Two electrons in a triple well, in one dimension

Two electrons (ħ = m = 1) move in the continuum on the whole line, in the potential v(x) = −4/cosh²(x + 2.5) − 4/cosh²(x + 0.5) − 4/cosh²(x − 2.5). They have the softened Coulomb repulsion w(r) = 1/√(r² + 0.25). E is the lowest singlet, and E′ the lowest triplet.

Bounds, including those on v, orbital energies and Onsager's cost, are rounded outwards (lower ones down, upper ones up). Gaps come from the printed numbers.

Cutting the line at ±6 with Neumann conditions can only lower E, and v ≥ −0.015 outside. With one or two electrons out there, their repulsion dropped and the rest bounded as below, the energy is at least −3.598 − 0.015 = −3.613 or −2 × 0.015 = −0.030. So a lower bound for |x| < 6 holds on the whole line, up to −3.613.

Inside the cuts, orbitals 1 to 5 have energies of at least −3.598, −2.973, −2.875, −1.646, −1.087. Dropping w gives E ≥ −2 × 3.598 = −7.196.

Onsager: w is positive definite, so the two electrons with countercharges 0.7, 0.7 and 0.3 at −2.5, −0.5 and 2.5 have energy ≥ 0, self-terms included. In place of their repulsion, v gains 0.7w(|x + 2.5|) + 0.7w(|x + 0.5|) + 0.3w(|x − 2.5|), at a cost of ½(2 + 0.7² + 0.7² + 0.3²)w(0) + 0.49w(2) + 0.21w(3) + 0.21w(5) ≤ 3.419. The new levels inside the cuts give E ≥ −2 × 2.076 − 3.419 = −7.571, worse than dropping w.

A preliminary trial state gives E ≤ −6.25. Bazley's inequality w ≥ P[P(w + c)⁻¹P]⁻¹P − c holds for any projection P and shift c > 0. If P keeps the orbital products with energy under the cutoff −6.25 + c, all others stay at or above −6.25, and a finite matrix gives the bound. For the orbitals (1,1) alone, ⟨w⟩ ≈ 1.107 would become 1/0.8184 − 0.3 ≈ 0.922 at c = 0.3. The cutoff −5.95 keeps (1,1), (1,2) and (1,3), where 1/(w + 0.3) ≈ [[0.818, 0.001, 0.040], [0.001, 0.799, −0.339], [0.040, −0.339, 1.648]]. From unrounded entries and orbital energies, H becomes [[−6.271, −0.015, −0.032], [−0.015, −5.498, 0.283], [−0.032, 0.283, −6.106]], which gives −6.282. The best trial state's main configurations in the first eight orbitals have these uncertified weights.
orbitals | energy | in that matrix's lowest state | in the best trial state
(1,1) | −2 × 3.598 = −7.196 | 0.8688 | 0.6111
(1,3) | −3.598 − 2.875 = −6.473 | 0.1197 | 0.2871
(2,2) | −2 × 2.973 = −5.946 | left out | 0.0553
(1,2) | −3.598 − 2.973 = −6.571 | 0.0115 | 0.0345
(1,4) | −3.598 − 1.646 = −5.244 | left out | 0.0085
(2,3) | −2.973 − 2.875 = −5.848 | left out | 0.0019
(1,5) | −3.598 − 1.087 = −4.685 | left out | 0.0008
all others | – | under 0.0005 | 0.0008

Rayleigh–Ritz with walls at ±6 gives upper bounds, and gaps are relative to w's effect, 0.941.
c | cutoff | Neumann states | lower | upper | gap | time
0.3 | −5.95 | 3 | −6.282 | −6.214 | 7.2% | 30 ms
2 | −4.25 | 10 | −6.2574 | −6.2519 | 0.58% | 30 ms
5 | −1.25 | 38 | −6.25544 | −6.25453 | 0.097% | 30 ms
10 | 3.75 | 100 | −6.25519 | −6.25501 | 0.019% | 40 ms
30 | 23.75 | 342 | −6.2551347 | −6.2551254 | 0.00099% | 0.12 s
Neumann cuts at ±3 give −6.878 inside but only −7.047 outside, and walls there give −5.875. Neumann cuts at ±4 give −6.279 inside and −4.339 outside, and walls there give −6.236. Altogether −6.2551347 ≤ E ≤ −6.2551254.

The same method encloses the other state.
state | bound without w (inside the cuts) | main orbitals and weight | lower | upper | minus E
lowest triplet | −6.571 | (1,3), 78% | −6.219197 | −6.219186 | [0.0359284, 0.0359487]

Other repulsions give:
w | E | E′ − E
0.1/√(r² + 0.25) | [−7.08488, −7.08487] | [0.57096, 0.57099]
0.25/√(r² + 0.25) | [−6.92660, −6.92658] | [0.48456, 0.48460]
0.5/√(r² + 0.25) | [−6.67836, −6.67835] | [0.32116, 0.32118]
1.5/√(r² + 0.25) | [−6.09071, −6.09069] | [0.00172, 0.00176]